Moment hierarchy for a compass–Heisenberg-type model on the diamond-decorated tungsten carbide net, K = (1, 1), J = 0.2

Spins 1/2 with Pauli matrices σ = (X, Y, Z) sit on the infinite tungsten carbide net with every bond replaced by a bonded pair of sites, each joined to both its ends. Its 3D cell has 14 sites (A1, A2, B1 to B12), and B2(1,0,0) is B2 shifted by (1,0,0) cells. Each cell's 30 bonds form two symmetry classes:
class 1, K₁ = 1: x-bonds A1–B1, A1–B4, A1–B5, A1–B7, A1–B9, A1–B10, A2–B2(1,0,0), A2–B3(0,0,−1), A2–B6(1,0,−1), A2–B8(0,−1,−1), A2–B11, A2–B12(0,−1,0); y-bonds A1–B2, A1–B3, A1–B6, A1–B8, A1–B11, A1–B12, A2–B1(1,0,0), A2–B4(0,−1,0), A2–B5(1,0,−1), A2–B7(0,−1,−1), A2–B9(0,0,−1), A2–B10 (making a connected net)
class 2, K₂ = 1: z-bonds B1–B2, B3–B9, B4–B12, B5–B6, B7–B8, B10–B11 (making dimers)
H = Σ K σᵞᵢσᵞⱼ + J Σ σᵢ·σⱼ counts each bond once, with J = 0.2. Here γ is the bond's own axis. Bound the ground-state energy per site, e.

Bounds and proved ranges are rounded outwards (lower ends down, upper ends up). Gaps and percentages come from the printed numbers.

Let k₁, k₂ be the means of ⟨σᵞσᵞ⟩ over each class and c₁, c₂ those of ⟨σ·σ⟩ over each class. Then e = (12/7)k₁ + (3/7)k₂ + (12/35)c₁ + (3/35)c₂. A symmetry that permutes the bonds' axes permutes X, Y and Z with them, by a rotation that includes time reversal if the permutation is odd. One bond is diagonal in Bell states, with levels −1.6, −0.8, 1.2, 1.2. Term by term, e ≥ −(15/7) × 1.6 > −3.4286.

Any state bounds e from above. These repeat a unit along the given cell vectors, perhaps with commuting or disjoint gates on top, so that interval arithmetic can evaluate them on the infinite lattice.
optimized unit | repeated by | e ≤
14 unentangled spins | (1,0,0) (0,1,0) (0,0,1) | −1.1142
14 spins with 30 commuting gates exp(−iθSᶻSᶻ), one a bond, in local axes | (1,0,0) (0,1,0) (0,0,1) | −1.2878
one 15-site and one 13-site cluster | (1,1,−1) (1,0,0) (0,1,1) | −1.2581
one 14-site cluster joined by two 4-site gates | (1,0,0) (0,1,0) (0,0,1) | −1.2851

The matrix ⟨P†Q⟩ over any list of operators is positive semidefinite in every state. A ground state averaged over symmetries keeps its energy, so entries can be equated under translations and 48 point operations, and many vanish or coincide by spin symmetries and time reversal. Optimizing over the remaining entries, or moments, is a semidefinite program, whose dual certificate is verified in interval arithmetic. Lists are centred on A1 and B1, with 1 included, and reach is the sum of an operator's sites' distances from the centre, in bonds. For example, with A1, B1, B2, B4 as sites 0 to 3, the matrix's real part includes
P \ Q | X₀ | X₁ | X₂ | iZ₀Y₂ | iZ₀Y₃
X₀ | 1 | k₁ | ⟨X₀X₂⟩ | k₁ | ⟨X₀X₂⟩
X₁ | k₁ | 1 | ⟨X₁X₂⟩ | 0 | 0
X₂ | ⟨X₀X₂⟩ | ⟨X₁X₂⟩ | 1 | −⟨Z₀Z₂⟩ | 0
iZ₀Y₂ | k₁ | 0 | −⟨Z₀Z₂⟩ | 1 | ⟨Y₂Y₃⟩
iZ₀Y₃ | ⟨X₀X₂⟩ | 0 | 0 | ⟨Y₂Y₃⟩ | 1

rung | operators added (how many at each centre) | moments | e ≥ | relative gap to −1.2878 | uncertified k₁, k₂, c₁, c₂ | seconds
1 | X, Y, Z to reach 1 (39+12); H's own bond strings to reach 1 (36+9) | 22 | −1.6072 | 25% | −0.65, −0.38, −0.90, −0.20 | <0.1
2 | X, Y, Z to reach 2 (57+72); H's own bond strings to reach 2 (54+15) | 129 | −1.6065 | 25% | −0.65, −0.38, −0.92, −0.14 | <0.1
3 | other Pauli strings on bonds to reach 2 (108+30) | 186 | −1.4360 | 12% | −0.54, −0.45, −0.91, 0.04 | 0.1
4 | products of spins two steps apart to reach 2 (594+189) | 1274 | −1.3803 | 7.2% | −0.51, −0.50, −0.97, 0.46 | 3
5 | X, Y, Z to reach 4 (297+378); other Pauli strings on bonds to reach 4 (180+210); products of spins two steps apart to reach 3 (594+369) | 3685 | −1.3683 | 6.3% | −0.50, −0.51, −0.84, −0.02 | 16

Starting from rung 4's −1.3803, each group of operators is either dropped or extended by one shell, and the extensions' gains were used to choose rung 5:
operators | e ≥ if dropped | next reach (how many) | moments | e ≥ if extended
X, Y, Z | −1.3828 | 3 (237+102) | 1426 | −1.3759
H's own bond strings | −1.3844 | 3 (90+75) | 2162 | −1.3801
other Pauli strings on bonds | −1.3830 | 3 (180+150) | 2434 | −1.3774
products of spins two steps apart | −1.4360 | 3 (594+369) | 1572 | −1.3790
Dropping products of spins two steps apart costs most, 0.0557 or 60% of that rung's gap. Of the extensions that were run, that of X, Y, Z gains most, 0.0044 or 4.8% of that rung's gap. Adding other Pauli strings on bonds gained 0.1705 at first, but only 0.0027 of that is lost by dropping them now.

Rung 5 raises the −3.4286 found by hand to −1.3683, with a separate certificate that isn't printed. So −1.3683 ≤ e ≤ −1.2878, which is 0.1736 to 0.2541 below the unentangled state's −1.1142. Diagonalizing 14 sites with periods (1,0,0) (0,1,0) (0,0,1) gives an uncertified −1.3537. Minimizing and maximizing a mean under rung 4 and e ≤ −1.2878 bounds it too.
symmetry-averaged mean | rung 5, uncertified | best trial state | proved range
k₁ | −0.502 | −0.503 | −0.560 to −0.387
k₂ | −0.511 | −0.342 | −0.781 to −0.083
c₁ | −0.838 | −1.064 | not run
c₂ | −0.023 | 0.994 | ≥ −2.088

At other values of J, rung 4 and a state with commuting gates, its repeating unit and angles chosen afresh for each row, give these bounds, beside the rung's uncertified means:
J | e ≥ | e ≤ | relative gap | k₁ | k₂ | c₁ | c₂
−0.4 | −0.8687 | −0.7983 | 8.8% | −0.41 | −0.45 | 0.02 | −0.25
−0.2 | −0.9471 | −0.8862 | 6.9% | −0.51 | −0.47 | −0.05 | −1.27
0 | −1.1034 | −1.0181 | 8.4% | −0.50 | −0.57 | −0.50 | −0.57
0.4 | −1.6801 | −1.5733 | 6.8% | −0.51 | −0.47 | −0.96 | 0.24
0.6 | −1.9931 | −1.8668 | 6.8% | −0.49 | −0.45 | −0.93 | 0.03
1 | −2.6442 | −2.4661 | 7.2% | −0.46 | −0.45 | −0.89 | −0.30